Is there a bond in the 8iφ state of OH⁸⁺?

An electron in ℝ³ has H = −½Δ − 8/r_A − 1/r_B in atomic units, with A and B fixed R apart. In ξ = (r_A+r_B)/R and η = (r_B−r_A)/R, the level that becomes 8i in the united atom, 8iφ, has axial angular momentum m = 3, one node in ξ and 3 nodes in η. With its energy E(R), does W = E + 8/R have a well, or dip under its limit at infinite R?

Bounds are rounded outwards (lower ones down, upper ones up), with distances after "good to" rounded up. The percentage and the limit on t come from the printed numbers, and are rounded down.

5fφ, 6gφ, 7hφ and 8iφ never cross, so at large R they end at −32/25 (n = 5 on A), −8/9 (n = 6 on A), −32/49 (n = 7 on A) and −1/2 (n = 8 on A), 8iφ with parabolic numbers n₁ = 1, n₂ = 3. There W ≈ −1/2 + 7/R − 3/R² + 39/(2R³) (uncertified), which repels at long range through the charges 1 and 7 of the fragments.

With E = −2p²/R², 2r_Ar_B(H−E) is the sum of X = −∂(ξ²−1)∂ + 9/(ξ²−1) + p²(ξ²−1) − 9Rξ on ξ > 1 and Y = −∂(1−η²)∂ + 9/(1−η²) + p²(1−η²) − 7Rη on |η| < 1. X's second eigenvalue α and Y's fourth β grow with p and cancel at the level, so 8iφ lies above a trial energy exactly when α + β > 0 there. On Laguerre and Legendre series, X and Y are diagonal plus a sum of squares. Dropping the squares beyond a cut gives exact floors under α and β, and zeroing the coefficients beyond it gives ceilings. At R = 28, cuts at N Laguerre and L Legendre terms give:
N | L | W ≥ | W ≤ | above −1/2?
3 | 9 | −0.903 | −0.120 | undecided
3 | 11 | −0.677 | −0.177 | undecided
3 | 13 | −0.471 | −0.219 | yes
3 | 15 | −0.303 | −0.243 | yes
3 | 17 | −0.266 | −0.250 | yes
4 | 19 | −0.254 | −0.252 | yes

By the virial theorem the product RE falls as R grows, with slope −⟨−½Δ⟩. So a floor under E at R keeps W ≥ −1/2 inwards as far as (RE + 8)/(−1/2). From R = 80:
E(80) ≥ −0.513, so RW ≥ 80×(−0.513) + 8 = −33.04, good to 67.
E(67) ≥ −0.516, so RW ≥ 67×(−0.516) + 8 = −26.572, good to 54.
E(54) ≥ −0.52, so RW ≥ 54×(−0.52) + 8 = −20.08, good to 41.
E(41) ≥ −0.526, so RW ≥ 41×(−0.526) + 8 = −13.566, good to 28.
E(28) ≥ −0.539, so RW ≥ 28×(−0.539) + 8 = −7.092, good to 15.
E(15) ≥ −0.572, so RW ≥ 15×(−0.572) + 8 = −0.58, good to 2.
E(2) ≥ −0.635, so RW ≥ 2×(−0.635) + 8 = 6.73, which isn't negative.
These 7 steps (60 ms) prove W ≥ −1/2 for all R ≤ 80. They exclude neither a well above −1/2 nor one beyond 80. The 7/R alone would allow steps of 7/(1/2) ≈ 14; the first is 13, and the shortest but the last 13.

At R = 28, E ≤ −0.5383 lies at least 0.0383 under −1/2, which is at least 13.4% of the repulsion 8/28. Multiplying both charges by t and dividing R by t multiplies E by t² and the repulsion by t³, so 8iφ would dip under its limit for t < 0.134.